Three qubits on a triangle with XY exchange, and two modes with rotating-wave and anisotropic coupling

With Pauli matrices X, Y, Z and untruncated oscillators a and b, in units of a's quantum,
H = 0.25(X₁X₂ + Y₁Y₂ + X₁X₃ + Y₁Y₃ + X₂X₃ + Y₂Y₃) + a†a + 0.5b†b + [(0.3(X₁ + X₂ + X₃) − 0.3i(Y₁ + Y₂ + Y₃))a† + h.c.] + [(0.3(X₁ + X₂ + X₃) + 0.15i(Y₁ + Y₂ + Y₃))b† + h.c.].
Bound the ground energy E from below, by sums of squares and by constraints on the ground state's moments.

Bounds are rounded outwards (lower ones down, upper ones up). Gaps and percentages come from the printed numbers, unless stated otherwise.

H is real and commutes with Z₁Z₂Z₃(−1)^(a†a + b†b) and permutations of the qubits. A Ritz state with up to 20 quanta gives E ≤ −1.81094, which is S ≈ 1.31 below the uncoupled level at −0.500. Dropping the squares A†A with A = 0.3(X₁ + X₂ + X₃) − 0.3i(Y₁ + Y₂ + Y₃) + a and 0.5A†A with A = 0.6(X₁ + X₂ + X₃) + 0.3i(Y₁ + Y₂ + Y₃) + b leaves −1.215 − 0.29(X₁X₂ + X₁X₃ + X₂X₃) − 0.02(Y₁Y₂ + Y₁Y₃ + Y₂Y₃), so E ≥ −2.0861, a gap of 0.21 S.

Any other squares A†A may be dropped too, if what remains acts on the qubits alone. Letting A combine a, a†, b, b† and qubit operators of the same symmetry gives −1.9241, closing 59% of that gap. Further terms in A, the best pair first, with the runners-up in brackets:
(Z₁Z₂a + Z₁Z₃a + Z₂Z₃a) and (Z₁Z₂a† + Z₁Z₃a† + Z₂Z₃a†): −1.8860, 73% closed (in their place, the pair with (Z₁Z₂b + Z₁Z₃b + Z₂Z₃b) would reach about −1.8965 and that with (X₁X₂a + X₁X₃a + X₂X₃a) −1.9094).
(Z₁a + Z₂a + Z₃a) and (Z₁a† + Z₂a† + Z₃a†): −1.8282, 94% closed (in their place, the pair with Z₁Z₂Z₃b would reach about −1.8354 and that with Z₁Z₂Z₃a −1.8813).
Z₁Z₂Z₃a and Z₁Z₂Z₃a†: −1.8222, 96% closed (in their place, the pair with (Z₁Z₂b + Z₁Z₃b + Z₂Z₃b) would reach about −1.8235 and that with Z₁Z₂Z₃b −1.8276).

Allowing every A that is linear in the oscillators is the same as minimizing ⟨H⟩ over moments of degree 2 with all ⟨A†A⟩ ≥ 0, and gives −1.8158. An eigenstate also has ⟨[H, O]⟩ = 0, which that optimum violates. Of the most violated cases, these four gain most, with shares from unrounded bounds:
[H, X₁X₂X₃b] = −0.3(X₁X₂ + X₁X₃ + X₂X₃) + 0.15(X₁X₂Z₃ + X₁Z₂X₃ + Z₁X₂X₃) − 0.5X₁X₂X₃b + 0.6(X₁X₂Z₃ab − X₁X₂Z₃a†b + X₁Z₂X₃ab − X₁Z₂X₃a†b + Z₁X₂X₃ab − Z₁X₂X₃a†b) − 0.3(X₁X₂Z₃b² − X₁X₂Z₃b†b + X₁Z₂X₃b² − X₁Z₂X₃b†b + Z₁X₂X₃b² − Z₁X₂X₃b†b) has the mean 0.020. Imposed alone, it closes 5.2% of what is left.
[H, X₁b] = −0.3 + 0.15Z₁ − 0.3(X₁X₂ + X₁X₃) − 0.15i(X₁Y₂ + X₁Y₃) − 0.5X₁b − 0.5i(Z₁Y₂b + Z₁Y₃b) + 0.6(Z₁ab − Z₁a†b) − 0.3(Z₁b² − Z₁b†b) has the mean 0.012. Imposed alone, it closes 5.0% of what is left.
[H, X₁Y₂Y₃b] = −0.15i(X₁Y₂ + X₁Y₃) − 0.3Y₂Y₃ + 0.3i(X₁Y₂Z₃ + X₁Z₂Y₃) + 0.15Z₁Y₂Y₃ − 0.5i(Z₁Y₂b + Z₁Y₃b − Y₂Z₃b − Z₂Y₃b) − 0.5X₁Y₂Y₃b + 0.6i(X₁Y₂Z₃ab + X₁Y₂Z₃a†b + X₁Z₂Y₃ab + X₁Z₂Y₃a†b + X₁Y₂Z₃b² + X₁Y₂Z₃b†b + X₁Z₂Y₃b² + X₁Z₂Y₃b†b) + 0.6(Z₁Y₂Y₃ab − Z₁Y₂Y₃a†b) − 0.3(Z₁Y₂Y₃b² − Z₁Y₂Y₃b†b) has the mean −0.016. Imposed alone, it closes 1.8% of what is left.
[H, X₁a] = −0.3 − 0.3Z₁ − 0.3(X₁X₂ + X₁X₃) + 0.3i(X₁Y₂ + X₁Y₃) − X₁a − 0.5i(Z₁Y₂a + Z₁Y₃a) + 0.6(Z₁a² − Z₁a†a) − 0.3(Z₁ab − Z₁b†a) has the mean 0.0091. Imposed alone, it closes 1.5% of what is left.
A ground state has ⟨O†[H, O]⟩ ≥ 0 as well, since O cannot lower its energy. The cases that limit the fourth moments are
O = a²: ⟨0.6(X₁a†²a + X₂a†²a + X₃a†²a) − 0.6i(Y₁a†²a + Y₂a†²a + Y₃a†²a) + 2a†²a²⟩ ≤ 0.
O = ab: ⟨0.3(X₁a†b†a + X₂a†b†a + X₃a†b†a + X₁a†b†b + X₂a†b†b + X₃a†b†b) + 0.15i(Y₁a†b†a + Y₂a†b†a + Y₃a†b†a) − 0.3i(Y₁a†b†b + Y₂a†b†b + Y₃a†b†b) + 1.5a†b†ab⟩ ≤ 0.
O = b²: ⟨0.6(X₁b†²b + X₂b†²b + X₃b†²b) + 0.3i(Y₁b†²b + Y₂b†²b + Y₃b†²b) + b†²b²⟩ ≤ 0.

In the table O runs over the products whose commutator fits the degree, and ⟨Oᵢ†[H, Oⱼ]⟩ is a positive matrix. A row keeps the bound from a subset of its constraints if that came out higher.
constraints | moments | lower bound | gap/S | time
degree 2: squares | 83 | −1.8158 | 0.0037 | 40 ms
and [H, O] | 83 | −1.8137 | 0.0021 | 40 ms
and O†[H, O] | 83 | −1.8137 | 0.0021 | 0.1 s
degree 4: squares alone | 367 | −1.8158 | 0.0037 | 1 s
and O†[H, O] for O = a², ab, b² | 367 | −1.81170 | 5.8e-4 | 0.9 s
and [H, O] | 367 | −1.81139 | 3.4e-4 | 0.9 s
and O†[H, O] | 367 | −1.81139* | 3.4e-4 | 10 s
*Proved, but the solver was too inaccurate to tell whether these constraints give more.
Squares of degree 4 alone gain nothing, as their quartic terms cannot cancel. The solver's residuals are bounded with the ground state's ‖aᵏψ‖ ≤ 1.8ᵏ and ‖bᵏψ‖ ≤ 2.7ᵏ, which follow from taking those powers for O.

With ⟨H⟩ held below the Ritz bound, the sixth row encloses these moments of the equal mixture of ground states:
moment | first row's optimum (uncertified) | proved
⟨X₁X₂⟩ | 0.947 | [0.945, 0.949]
⟨Y₁Y₂⟩ | −0.050 | [−0.039, −0.031]
⟨X₁a⟩ | −0.853 | [−0.857, −0.852]
⟨iY₁a⟩ | −0.096 | [−0.104, −0.098]
⟨X₁b⟩ | −1.698 | [−1.702, −1.694]
⟨iY₁b⟩ | 0.062 | [0.057, 0.065]
⟨a²⟩ | 0.681 | [0.675, 0.681]
⟨a†a⟩ | 0.798 | [0.799, 0.807]
⟨b†b⟩ | 3.067 | [3.05, 3.08]